Temple's inequality for a quadratic-plus-quartic potential in three dimensions

(a) A particle in three dimensions has H = −∇² + V with V = r⁴/5 + 2r² (ħ²/2m = 1). E₀ is its lowest energy with angular momentum ℓ = 3. Enclose E₀ from the mean and variance of H in simple states, with a proved bound on the next level.
(b) As in (a), with V = 2r⁴ + 2r².

Bounds are rounded outwards (lower ones down, upper ones up), and energy variances are rounded up. Gaps and percentages come from the rounded numbers as printed.

(a) Writing ψ = r³Yf(r), with Y a spherical harmonic, makes f a radial function in 9 dimensions, with ∇²f = f″ + 8f′/r and weight r⁸.

Let E₁ be the next level in this sector. The harmonic potential V₀ = 49r²/16 has levels eₙ = (7/4)(4n + 9). Since
  V − V₀ + 3/2 = r⁴/5 − 17r²/16 + 3/2 = (1/5)(r² − 85/32)² + 91/1024 ≥ 0
min–max gives E₁ ≥ 91/4 − 3/2 = 85/4.

If E₁ ≥ ρ, then (H − E₀)(H − ρ) ≥ 0, so a state of mean energy η < ρ and variance σ² gives Temple's bounds η − σ²/(ρ − η) ≤ E₀ ≤ η. Take ρ = 85/4.

For f = φ = e^(−9r²/10), (H − 81/5)f = (r⁴/5 − 31r²/25)φ. Averaging over the normalized φ², ⟨rⁿ⁺²⟩/⟨rⁿ⟩ = 5(n + 9)/18, so ⟨r²⟩ = 5/2, ⟨r⁴⟩ = 275/36, ⟨r⁶⟩ = 17875/648 and ⟨r⁸⟩ = 446875/3888. Then
  (f, (H − 81/5)f) = ⟨r⁴/5 − 31r²/25⟩ = 55/36 − 31/10 = −283/180
  ‖(H − 81/5)f‖² = ⟨r⁸/25 − 62r⁶/125 + 961r⁴/625⟩ = 17875/3888 − 4433/324 + 10571/900 = 258643/97200
so η = 81/5 − 283/180 = 2633/180 and σ² = 258643/97200 − (283/180)² < 0.19. Thus E₀ ≥ 2633/180 − 0.19/(85/4 − 2633/180) > 14.5990.

So 14.5990 ≤ E₀ ≤ 14.6278, a gap of 0.20% of the height above the bottom of the well. Numerically (uncertified) E₀ ≈ 14.61597. On the same scale the lower bound misses it by 0.12%, and the upper by 0.081%. Weinstein's η − σ, which is first order in σ, gives only E₀ ≥ 14.1918 for this state.

(b) The harmonic potential V₀ = 9r² has levels eₙ = 3(4n + 9). Since
  V − V₀ + 49/8 = 2r⁴ − 7r² + 49/8 = 2(r² − 7/4)² ≥ 0
min–max gives E₁ ≥ 39 − 49/8 = 263/8.

Take ρ = 263/8.

For f = φ = e^(−3r²/2), (H − 27)f = (2r⁴ − 7r²)φ. Averaging over the normalized φ², ⟨rⁿ⁺²⟩/⟨rⁿ⟩ = (n + 9)/6, so ⟨r²⟩ = 3/2, ⟨r⁴⟩ = 11/4, ⟨r⁶⟩ = 143/24 and ⟨r⁸⟩ = 715/48. Then
  (f, (H − 27)f) = ⟨2r⁴ − 7r²⟩ = 11/2 − 21/2 = −5
  ‖(H − 27)f‖² = ⟨4r⁸ − 28r⁶ + 49r⁴⟩ = 715/12 − 1001/6 + 539/4 = 55/2
so η = 27 − 5 = 22 and σ² = 55/2 − 5² = 5/2. Thus E₀ ≥ 22 − (5/2)/(263/8 − 22) = 1894/87 > 21.770.

So 21.770 ≤ E₀ ≤ 22.000, a gap of 1.0% of the height above the bottom of the well. Numerically (uncertified) E₀ ≈ 21.9195. On the same scale the lower bound misses it by 0.68%, and the upper by 0.37%. Weinstein's η − σ, which is first order in σ, gives only E₀ ≥ 20.418 for this state.